Weighted clusters for a compass–Heisenberg-type model on a bond-depleted simple cubic lattice, K = (1, 1), J = 0.3

Spins 1/2 with Pauli matrices σ = (X, Y, Z) sit on an infinite simple cubic lattice with 1/4 of its bonds removed. Its 3D cell has four sites (A, B1 to B3), and B2(−1,−1,0) is B2 shifted by (−1,−1,0) cells. Each cell's nine bonds form two symmetry classes:
class 1, K₁ = 1: x-bonds A–B1, A–B2(−1,−1,0), A–B3(0,0,1); y-bonds A–B1(0,1,1), A–B2, A–B3(−1,0,0) (making separate nets)
class 2, K₂ = 1: z-bonds B1–B2(0,−1,0), B1–B3, B2–B3 (making chains)
H = Σ K σᵞᵢσᵞⱼ + J Σ σᵢ·σⱼ counts each bond once, with J = 0.3. Here γ is the bond's own axis. Bound the ground-state energy per site, e.

Bounds are rounded outwards (lower ones down, upper ones up). Unless stated otherwise, gaps and percentages come from the printed numbers.

Let k₁, k₂ be the means of ⟨σᵞσᵞ⟩ over each class and c₁, c₂ those of ⟨σ·σ⟩ over each class. Then e = 1.5 k₁ + 0.75 k₂ + 0.45 c₁ + 0.225 c₂. A symmetry that permutes the bonds' axes permutes X, Y and Z with them, by a rotation that includes time reversal if the permutation is odd. One bond is diagonal in Bell states, with levels −1.9, −0.7, 1.3, 1.3. Term by term, e ≥ −(9/4) × 1.9 = −4.2750.

Any state bounds e from above. These repeat a unit along the given cell vectors, perhaps with commuting or disjoint gates on top, so that interval arithmetic can evaluate them on the infinite lattice.
optimized unit | repeated by | e ≤
eight unentangled spins | (1,1,0) (1,0,1) (0,1,1) | −1.5102
eight spins with 18 commuting gates exp(−iθSᶻSᶻ), one a bond, in local axes | (1,1,0) (1,0,1) (0,1,1) | −1.8057
one 16-site cluster | (1,1,2) (1,−1,0) (0,1,−1) | −1.7206
one 16-site cluster joined by four 4-site gates | (2,2,0) (1,0,1) (0,1,1) | −1.8369

For Anderson's cluster bound, spread one cell's total couplings, 6 for k₁, 3 for k₂, 1.8 for c₁ and 0.9 for c₂, over the matching terms in a cluster, to make an operator W. Averaged over its symmetry copies, ⟨W⟩ = 4e in the ground state, so e ≥ λ/4 for its lowest eigenvalue λ. The weights can be tuned, and other terms added with weights that cancel over equivalent places, since neither changes that average. These are five of 46 clusters tried with tuned weights, each the best trade-off of bound and simplicity in its size range, except IV, picked as a weaker contrast:
I, B1 with its four neighbours: B1, A, A(0,−1,−1), B3, B2(0,−1,0)
II, a class-1 bond with five of its eight neighbours: A, B1, B2, B3, B2(−1,−1,0), B2(0,−1,0), A(0,−1,−1)
III, a class-1 bond with seven of its eight neighbours: A, B1, B2, B3, B2(−1,−1,0), B2(0,−1,0), B3(0,0,1), A(0,−1,−1), B1(0,1,1)
IV, A with its six neighbours and three further sites: A, B1, B2, B3(−1,0,0), B3(0,0,1), B1(0,1,1), B2(−1,−1,0), B3, B1(−1,0,0), B2(0,0,1)
V, a class-1 bond with its eight neighbours and one further site: A, B1, B2, B3, B2(−1,−1,0), B2(0,−1,0), B3(−1,0,0), B3(0,0,1), A(0,−1,−1), B1(0,1,1), A(1,0,0)

The table has certified lower bounds on e, with the number of free weights in brackets. The gap is from a row's best bound to the best trial state's energy, relative to that energy's magnitude, 1.8369.
cluster | sites | bonds by class | equal weights | tuned weights | added pair terms | added four-site terms | gap | seconds
I | 5 | 2+2 | −2.3385 | none free | −2.3336 (2) | none free | 27% | <0.1
II | 7 | 4+3 | −2.4270 | −2.2593 (10) | −2.1920 (36) | not run | 19% | 0.4
III | 9 | 6+3 | −2.3127 | −2.1599 (14) | −2.0890 (67) | not run | 14% | 6
IV | 10 | 6+6 | −2.2329 | none free | −2.2008 (1) | not run | 20% | 0.4
V | 11 | 9+3 | −2.2775 | −2.1038 (20) | −2.0044 (108) | not run | 9.1% | 30
On V, tuned weights close 39% of the gap from −2.2775 and added pair terms 23%. The 9 sites of III beat the 10 of IV by 0.1118.

Number the sites of III from 1 to 9. Each row's terms share its weight evenly.
for | terms | equal weight | mean in a ground state of that W | tuned weight
k₁ | 1–2 | 1 | −0.374 | 2.77
k₁ | 1–3 | 1 | −0.361 | 0.57
k₁ | 1–5 | 1 | −0.750 | 0.21
k₁ | 1–7 | 1 | −0.750 | 0.21
k₁ | 1–9 | 1 | −0.525 | 0.12
k₁ | 2–8 | 1 | −0.520 | 2.12
k₂ | 2–4 | 1 | −0.594 | 0.95
k₂ | 2–6 | 1 | −0.697 | 1.66
k₂ | 3–4 | 1 | −0.872 | 0.39
c₁ | 1–2 | 0.3 | −0.745 | 0.39
c₁ | 1–3 | 0.3 | −0.827 | 0.29
c₁ | 1–5 | 0.3 | −1.375 | 0.31
c₁ | 1–7 | 0.3 | −1.375 | 0.31
c₁ | 1–9 | 0.3 | −1.644 | 0.34
c₁ | 2–8 | 0.3 | −1.763 | 0.16
c₂ | 2–4 | 0.3 | −1.068 | 0.55
c₂ | 2–6 | 0.3 | −1.663 | 0.35
c₂ | 3–4 | 0.3 | −2.228 | 0
Equal weights let k₁ be −0.750 on 1–7 but −0.361 on the equivalent 1–3. Tuning gives these two terms the weights 0.21 and 0.57, and both means become −0.513 in a mixture of the tuned W's lowest states. With these rounded weights, interval Cholesky factorization proves W ≥ −8.6395, so e ≥ −2.1599.

That optimum still tells apart operators that the lattice makes equivalent. Added terms equalize the sets (a), (b) and (c) in turn, each the best of up to four tried, using eight of the 53 further free weights.
set | added terms | mean just before its turn | weight
(a) | Z₂Z₃ | 0.385 | −0.48
(a) | Z₄Z₆ | 0.676 | 0.68
(a) | Z₇Z₉ | 0.146 | −0.2
(b) | X₂X₅ | 0.317 | −0.28
(b) | X₂X₇ | 0.318 | −0.31
(b) | Y₃Y₉ | 0.481 | 0.32
(b) | X₅X₇ | 0.434 | 0.27
(c) | X₁X₄ | 0.354 | 0.08
(c) | Y₁Y₄ | 0.326 | 0.03
(c) | X₆X₈ | 0.192 | −0.19
(c) | Y₆Y₈ | 0.423 | 0.08
The 18 earlier weights are now 1.8, 0.82, 0.35, 0.46, 0.69, 1.88, 1.4, 1.59, 0.01, 0.64, 0.2, 0.26, 0.25, 0.24, 0.21, 0.46, 0.41, 0.03. With this rounding, W ≥ −8.4523, so e ≥ −2.1131, a gain of 0.0468. With unrounded weights, the three steps bring 66%, 25% and 9% of the gain. The table's −2.0890 comes from a separate certificate, with all 67 free weights tuned to seven decimals.

The best lower bound is the table's entry for V with added pair terms, whose certificate isn't printed. So −2.0044 ≤ e ≤ −1.8369, which is 0.3267 to 0.4942 below the unentangled state's −1.5102. Diagonalizing 16 sites with periods (1,1,2) (1,−1,0) (0,1,−1) gives an uncertified −1.9608.
uncertified mean | optimum of cluster V | best trial state | difference × coefficient in e
k₁ | −0.4562 | −0.4727 | −0.0248
k₂ | −0.5669 | −0.4000 | 0.1252
c₁ | −1.2273 | −1.1012 | 0.0567
c₂ | −1.5227 | −1.4772 | 0.0102
The last column adds up to 0.1673, which differs from cluster V's gap of 0.1675 owing to rounding.

Retuning cluster V, without added terms, at other values of J gives these bounds, beside its uncertified means:
J | e ≥ | k₁ | k₂ | c₁ | c₂
−0.3 | −1.3239 | −0.37 | −0.73 | 0.54 | −0.07
−0.1 | −1.2342 | −0.51 | −0.60 | 0.19 | −0.17
0.1 | −1.5081 | −0.53 | −0.57 | −1.23 | −1.38
0.5 | −2.7183 | −0.51 | −0.55 | −1.28 | −1.57
0.7 | −3.3400 | −0.50 | −0.53 | −1.28 | −1.59
1.1 | −4.5934 | −0.49 | −0.53 | −1.29 | −1.61
Used as a trial state at another J, the original ground state has energy e + (1.5 c₁ + 0.75 c₂)(J − 0.3), which can't be below that row's bound. Since e ≤ −1.8369, J = 1.1 gives 1.5 c₁ + 0.75 c₂ ≥ (−4.5934 + 1.8369)/0.8 ≥ −3.446 and J = 0.1 gives 1.5 c₁ + 0.75 c₂ ≤ (−1.5081 + 1.8369)/(−0.2) ≤ −1.644.